A negative trion: a moment bootstrap for the energy, and which identities to add

Particles 1, 2 and 3 move with masses 1, 1 and 0.5 and charges −1, −1 and 1, and their centre of mass is at rest. The distances of 1 and 2 from 3 are a and b, and from each other u. Throughout, ∇² stands for Σ∇ᵢ²/mᵢ and ∇f·∇g for Σ∇ᵢf·∇ᵢg/mᵢ, summed over the moving particles. E is the ground-state energy. In units with ħ = 1, in which the Coulomb energy of unit charges at unit distance is 1,
  H = −∇²/2 + V, with V = −1/a − 1/b + 1/u.
A large variational calculation gives E ≈ −0.176344 (computed), and the continuum starts at −1/6. The task is to prove a lower bound without a basis set.

The configurations are |a − b| ≤ u ≤ a + b. The cosines of the triangle's angles at 1, 2 and 3 are c₁ = (a² + u² − b²)/(2au), c₂ = (b² + u² − a²)/(2bu) and c = (a² + b² − u²)/(2ab). The lowest state is unique and has no nodes, so it is a function of a, b and u that is symmetric in a and b. With Δ = ∇²,
  |∇a|² = 3, |∇b|² = 3, |∇u|² = 2, ∇a·∇b = 2c, ∇a·∇u = c₁, ∇b·∇u = c₂, Δa = 6/a, Δb = 6/b, Δu = 4/u.

Let ψ be the lowest state, ⟨X⟩ the mean of X with weight |ψ|², and g = ∇ ln ψ. For any function f, ⟨f(H − E)⟩ = 0, which after integrating by parts reads
  ⟨f|g|²/2 + f(V − E) − Δf/4⟩ = 0.
For any vector field Y, integrating by parts gives
  ⟨Y·g + div Y/2⟩ = 0,
where div(h∇v) = ∇h·∇v + hΔv. Here Y and ∇f must stay bounded near the charges, have no jumps, and grow at most like a power, so that no boundary term is left. The bootstrap keeps a few of these identities, forgets that they come from a wave function, and allows any probability distribution of the configuration and of g that satisfies them. The bound is the lowest energy of any allowed distribution. An identity that this distribution already satisfies can't improve it alone. One that it violates may not either, if other distributions tie with it. To prove a bound, add the identities with multipliers, so that f and Y become sums, and κ multiplies the virial theorem, ⟨|g|²/2 − V′/2⟩ = 0, where V′ is the derivative of V with respect to a dilation, which multiplies each term by its degree in length. Completing the square in g gives
  ⟨f(V − E) − κV′/2 − Δf/4 + div Y/2 − |Y|²/(2(f + κ))⟩ ≤ 0, provided that f ≥ 0 and f + κ ≥ 0.
So if the function in these brackets is nowhere negative with E₀ in place of E, then (E − E₀)⟨f⟩ ≥ 0, and E ≥ E₀. “Proved” means that this was verified rigorously for all configurations by Bernstein subdivision. Proved bounds are rounded down, and the gaps and their percentages come from the bounds and E as printed. Limits are for ε → 0⁺, and a vanishing probability can still add to a mean that is large there. The distributions are rounded, so they meet even the kept identities only to within about 3% of their terms.

Each round scans a list of 25 simple identities for single additions, taking each f with its matching Y. It also looks for groups, by adding all the identities up to some degree and, if they gain, dropping the least useful in turn. It sets aside additions that gain too little, are numerically doubtful, or would bring more than 8 new identities or 20 in all. Of the rest it keeps the one with the largest estimate of ln(old gap/new gap)/(n + 1), even if another has a better bound. Here n is the number of identities added, and the gap is to the computed E. Any other additions shown are picked afterwards, and only if their bounds are worse and don't nearly tie. The tests on the distributions also come afterwards, and play no part in the choice.

Start with (1) and (2):
  (1) f = 1: ⟨|g|²⟩/2 − ⟨1/a⟩ − ⟨1/b⟩ + ⟨1/u⟩ − E = 0.
  (2) Y = ∇a + ∇b: ⟨∇a·g⟩ + ⟨∇b·g⟩ + 3⟨1/a⟩ + 3⟨1/b⟩ = 0.
With f = 1 and Y = 0.334∇a + 0.334∇b, E ≥ −0.56 is proved, which leaves a gap of 0.38 to the computed E.
The allowed distribution with the lowest energy is about this one (computed), which no wave function has:
  probability 1 at a = 1/ε + 10, b = 10, u = 1/ε (particle 1 far away, in line on the same side of 3), with g = −0.334∇a − 0.334∇b
  probability ε at a = 10 + ε, b = ε, u = 10 (particle 2 at 3, in line on the same side of 3), with g = −0.334∇a − 0.334∇b

Round 1. Some of the candidate identities, tested on this distribution with E = −0.56:
  (3) The virial theorem, from ⟨[H, G]⟩ = 0 for the generator G of dilations: ⟨|g|²⟩/2 − ⟨1/a⟩/2 − ⟨1/b⟩/2 + ⟨1/u⟩/2 = 0.
    Here the left side is 0.558 + 0 − 0.550 + 0 ≈ 0.008.
  (4) f = a + b: ⟨(a + b)|g|²⟩/2 − 3⟨1/a⟩/2 − 3⟨1/b⟩/2 − 2 − ⟨a/b⟩ + ⟨a/u⟩ − ⟨b/a⟩ + ⟨b/u⟩ − E⟨a + b⟩ = 0.
    Here the left side tends to +∞.
  (5) Y = a∇b + b∇a: ⟨b∇a·g⟩ + ⟨a∇b·g⟩ + 3⟨a/b⟩ + 3⟨b/a⟩ + 2⟨c⟩ = 0.
    Here the left side tends to −∞.
  (6) f = au + bu: ⟨(au + bu)|g|²⟩/2 − ⟨c₁ + c₂⟩/2 − ⟨a/u⟩ − 3⟨u/a⟩/2 − ⟨b/u⟩ − 3⟨u/b⟩/2 + ⟨a⟩ − ⟨au/b⟩ − ⟨bu/a⟩ + ⟨b⟩ − 2⟨u⟩ − E⟨au + bu⟩ = 0.
    Here the left side tends to +∞.
  (7) Y = au∇b + bu∇a: ⟨bu∇a·g⟩ + ⟨au∇b·g⟩ + 3⟨au/b⟩ + 3⟨bu/a⟩ + ⟨ac₂⟩/2 + ⟨bc₁⟩/2 + 2⟨uc⟩ = 0.
    Here the left side tends to −∞.
  (8) Y = au∇a + bu∇b: ⟨au∇a·g⟩ + ⟨bu∇b·g⟩ + 9⟨u⟩ + ⟨ac₁⟩/2 + ⟨bc₂⟩/2 = 0.
    Here the left side tends to −∞.
  (9) Y = ∇u: ⟨∇u·g⟩ + 2⟨1/u⟩ = 0.
    Here the left side is 0 + 0 ≈ 0.00.
Adding identities to those kept so far would give (computed):
  (3): no gain (meaning under about 1% of what is left to gain)
  (4) and (5): E ≥ −0.23
  (6), (7) and (8): E ≥ −0.55
  (9): no gain
Keep (4) and (5). With f = 1 + 0.51a + 0.51b and Y = (0.66 + 0.2b)∇a + (0.66 + 0.2a)∇b, E ≥ −0.233 is proved, which leaves a gap of 0.057.
The allowed distribution with the lowest energy is about this one (computed), which no wave function has:
  probability 0.61 at a = 8.7, b = 1.8, u = 6.9 (in line on the same side of 3), with g = −0.161∇a − 0.378∇b
  probability 0.39 at a = 2.39, b = 2.39, u = 4 (114° apart as seen from 3), with g = −0.331∇a − 0.331∇b
  probability 1.7ε² at a = 1/ε² + 1/ε, b = 1/ε, u = 1/ε² (both far away, in line on the same side of 3), with g = −0.392∇b

Round 2. Some of the candidate identities, tested on this distribution with E = −0.233:
  (10) f = u: ⟨u|g|²⟩/2 − ⟨1/u⟩ + 1 − ⟨u/a⟩ − ⟨u/b⟩ − E⟨u⟩ = 0.
    Here the left side is 2.35 − 0.19 + 1.00 − 1.14 − 2.99 + 1.74 ≈ 0.77.
  (11) Y = u∇a + u∇b: ⟨u∇a·g⟩ + ⟨u∇b·g⟩ + ⟨c₁ + c₂⟩/2 + 3⟨u/a⟩ + 3⟨u/b⟩ = 0.
    Here the left side is −7.68 − 9.26 + 0.33 + 3.41 + 8.97 ≈ −4.23.
  (12) Y = u∇u: ⟨u∇u·g⟩ + 3 = 0.
    Here the left side is 0.72 + 3.00 ≈ 3.72.
  (13) Y = a∇a + b∇b: ⟨a∇a·g⟩ + ⟨b∇b·g⟩ + 9 = 0.
    Here the left side is −8.59 − 2.28 + 9.00 ≈ −1.87.
  (3) as above.
    Here the left side is 0.323 − 0.117 − 0.251 + 0.093 ≈ 0.048.
  (14) Y = a∇u + b∇u: ⟨(a + b)∇u·g⟩ + ⟨c₁ + c₂⟩/2 + 2⟨a/u⟩ + 2⟨b/u⟩ = 0.
    Here the left side is 1.02 + 0.33 + 2.00 + 0.78 ≈ 4.13.
Adding identities to those kept so far would give (computed):
  (12): E ≥ −0.223
  (10), (11), (12) and (13): E ≥ −0.197
  (3): E ≥ −0.228
  (14): E ≥ −0.226
Keep (10), (11), (12) and (13). Leaving one of them out would give, for example (computed):
  (10), (11) and (12) alone: E ≥ −0.208
  (10), (11) and (13) alone: E ≥ −0.214
With f = 1 + 0.53u and Y = (0.37 − 0.08a + 0.08b + 0.102u)∇a + (0.37 + 0.08a − 0.08b + 0.102u)∇b + 0.05u∇u, E ≥ −0.198 is proved, which leaves a gap of 0.022.
The allowed distribution with the lowest energy is about this one (computed), which no wave function has:
  probability 1 at a = 8.4, b = 2.5, u = 8.4 (81° apart as seen from 3), with g = −0.138∇a − 0.312∇b − 0.077∇u
  probability 0.77ε at a = 1.2/ε, b = 1.2/ε, u = 0.4/ε (both far away, 19° apart as seen from 3), with g = −0.192∇a − 0.192∇b − 0.0943∇u
  probability 0.069ε at a = 1/ε + 15, b = 1/ε + 5, u = 20 (both far away, in the same direction from 3), with g = −0.139∇a − 0.277∇b − 0.0862∇u
  probability 0.021ε² at a = 1/ε² + 0.5/ε, b = 0.5/ε, u = 1/ε² + 1/ε (both far away, in line on opposite sides of 3), with g = −0.042∇a − 0.343∇b − 0.094∇u

Round 3. Some of the candidate identities, tested on this distribution with E = −0.198:
  (9) as above.
    Here the left side is −0.332 + 0.238 ≈ −0.094.
  (15) f = a² + b²: ⟨(a² + b²)|g|²⟩/2 − 9 − ⟨a²/b⟩ + ⟨a²/u⟩ − ⟨a⟩ − ⟨b²/a⟩ + ⟨b²/u⟩ − ⟨b⟩ − E⟨a² + b²⟩ = 0.
    Here the left side tends to +∞.
  (16) Y = a²∇b + b²∇a: ⟨b²∇a·g⟩ + ⟨a²∇b·g⟩ + 3⟨a²/b⟩ + 3⟨b²/a⟩ + 2⟨ac⟩ + 2⟨bc⟩ = 0.
    Here the left side tends to −∞.
  (3) as above.
    Here the left side is 0.207 − 0.060 − 0.200 + 0.060 ≈ 0.007.
Adding identities to those kept so far would give (computed):
  (9), (15) and (16): E ≥ −0.1872
  (9): E ≥ −0.1948
  (3): no gain
Keep (9), (15) and (16). Leaving one of them out would give, for example (computed):
  (15) and (16) alone: E ≥ −0.1936
With f = 1 − 0.023a − 0.023b + 0.353u + 0.0085a² + 0.0085b² and Y = (0.327 − 0.04a + 0.055b + 0.056u + 0.003b²)∇a + (0.327 + 0.055a − 0.04b + 0.056u + 0.003a²)∇b + (0.06u − 0.3)∇u, E ≥ −0.1877 is proved, which leaves a gap of 0.011.
The allowed distribution with the lowest energy is about this one (computed), which no wave function has:
  probability 0.798 at a = 9.9, b = 4.1, u = 9 (65° apart as seen from 3), with g = −0.147∇a − 0.312∇b − 0.05∇u
  probability 0.15 at a = 14.1, b = 1.3, u = 15.4 (in line on opposite sides of 3), with g = −0.09∇a − 0.322∇b − 0.08∇u
  probability 0.027 at a = 2.1, b = 0.4, u = 1.7 (in line on the same side of 3), with g = −0.228∇a − 0.338∇b + 0.125∇u
  probability 0.025 at a = 0.9, b = 0.9, u = 1.8 (in line on opposite sides of 3), with g = −0.276∇a − 0.276∇b + 0.119∇u
  probability 16ε⁴ at a = 1/ε² + 1/ε, b = 1/ε, u = 1/ε² (both far away, in line on the same side of 3), with g = −0.353∇b
  probability 0.0065ε at a = 1.4 + ε, b = 1.4, u = ε (particles 1 and 2 together), with g = −0.365∇a − 0.365∇b + 0.31∇u

Round 4. Some of the candidate identities, tested on this distribution with E = −0.1877:
  (17) Y = a²∇u + b²∇u: ⟨(a² + b²)∇u·g⟩ + 2⟨a²/u⟩ + 2⟨b²/u⟩ + ⟨ac₁⟩ + ⟨bc₂⟩ = 0.
    Here the left side is −32.9 + 21.4 + 3.1 + 9.4 + 0.2 ≈ 1.2.
  (3) as above.
    Here the left side is 0.215 − 0.066 − 0.203 + 0.067 ≈ 0.013.
  (14) as above.
    Here the left side is −3.91 + 0.54 + 2.14 + 0.81 ≈ −0.42.
  (6) as above.
    Here the left side is 31.0 − 0.5 − 1.1 − 1.4 − 0.4 − 5.5 + 10.1 − 42.7 − 3.2 + 3.5 − 19.2 + 28.6 ≈ −0.8.
  (7) as above.
    Here the left side is −21 − 121 + 128 + 10 + 1 + 2 + 1 ≈ 0.
  (8) as above.
    Here the left side is −54.9 − 33.8 + 86.2 + 4.7 + 0.10 ≈ 2.3.
  (18) f = ab: ⟨ab|g|²⟩/2 − 3⟨a/b⟩/2 − 3⟨b/a⟩/2 − ⟨a⟩ + ⟨ab/u⟩ − ⟨b⟩ − ⟨c⟩ − E⟨ab⟩ = 0.
    Here the left side is 7.7 − 5.6 − 0.6 − 10.1 + 3.8 − 3.5 − 0.2 + 6.6 ≈ −1.9.
Adding identities to those kept so far would give (computed):
  (17): no gain
  (3): E ≥ −0.1860
  (6), (7) and (8): E ≥ −0.1870
  (3), (14) and (18): E ≥ −0.1834
Keep (3), (14) and (18). Leaving one of them out would give, for example (computed):
  (3) and (14) alone: E ≥ −0.1848
  (14) and (18) alone: E ≥ −0.1852
With f = 1 + 0.092a + 0.092b + 0.64u + 0.0447a² − 0.01ab + 0.0447b², Y = (0.882 − 0.023a + 0.13b + 0.108u + 0.015b²)∇a + (0.882 + 0.13a − 0.023b + 0.108u + 0.015a²)∇b + (−0.9 − 0.08a − 0.08b + 0.26u)∇u and κ = 3, E ≥ −0.1837 is proved, which leaves a gap of 0.0074.

Round 5. Some of the candidate identities:
  (19) Y = a²∇a + b²∇b: ⟨a²∇a·g⟩ + ⟨b²∇b·g⟩ + 6⟨a⟩ + 6⟨b⟩ = 0.
  (20) Y = ab∇a + ab∇b: ⟨ab∇a·g⟩ + ⟨ab∇b·g⟩ + 9⟨a⟩/2 + 9⟨b⟩/2 + ⟨ac⟩ + ⟨bc⟩ = 0.
Adding identities to those kept so far would give (computed):
  (17): E ≥ −0.1831
  (6), (7) and (8): E ≥ −0.1829
  (7): E ≥ −0.1829
  (17), (19) and (20): E ≥ −0.1819
Keep (17), (19) and (20). Leaving one of them out would give, for example (computed):
  (17) and (19) alone: E ≥ −0.1827
  (19) and (20) alone: E ≥ −0.1823
With f = 1 + 0.106a + 0.106b + 0.38u + 0.0276a² − 0.02ab + 0.0276b², Y = (0.621 − 0.009a + 0.098b + 0.054u + 0.00095a² − 0.004ab + 0.0092b²)∇a + (0.621 + 0.098a − 0.009b + 0.054u + 0.0092a² − 0.004ab + 0.00095b²)∇b + (−0.57 − 0.05a − 0.05b + 0.157u + 0.001a² + 0.001b²)∇u and κ = 1.4, E ≥ −0.1821 is proved, which leaves a gap of 0.0058.
One more round was tried, but did not end in a better proved bound.

With 17 identities, the gap is 1.5% of the first one, and 59% of the binding energy.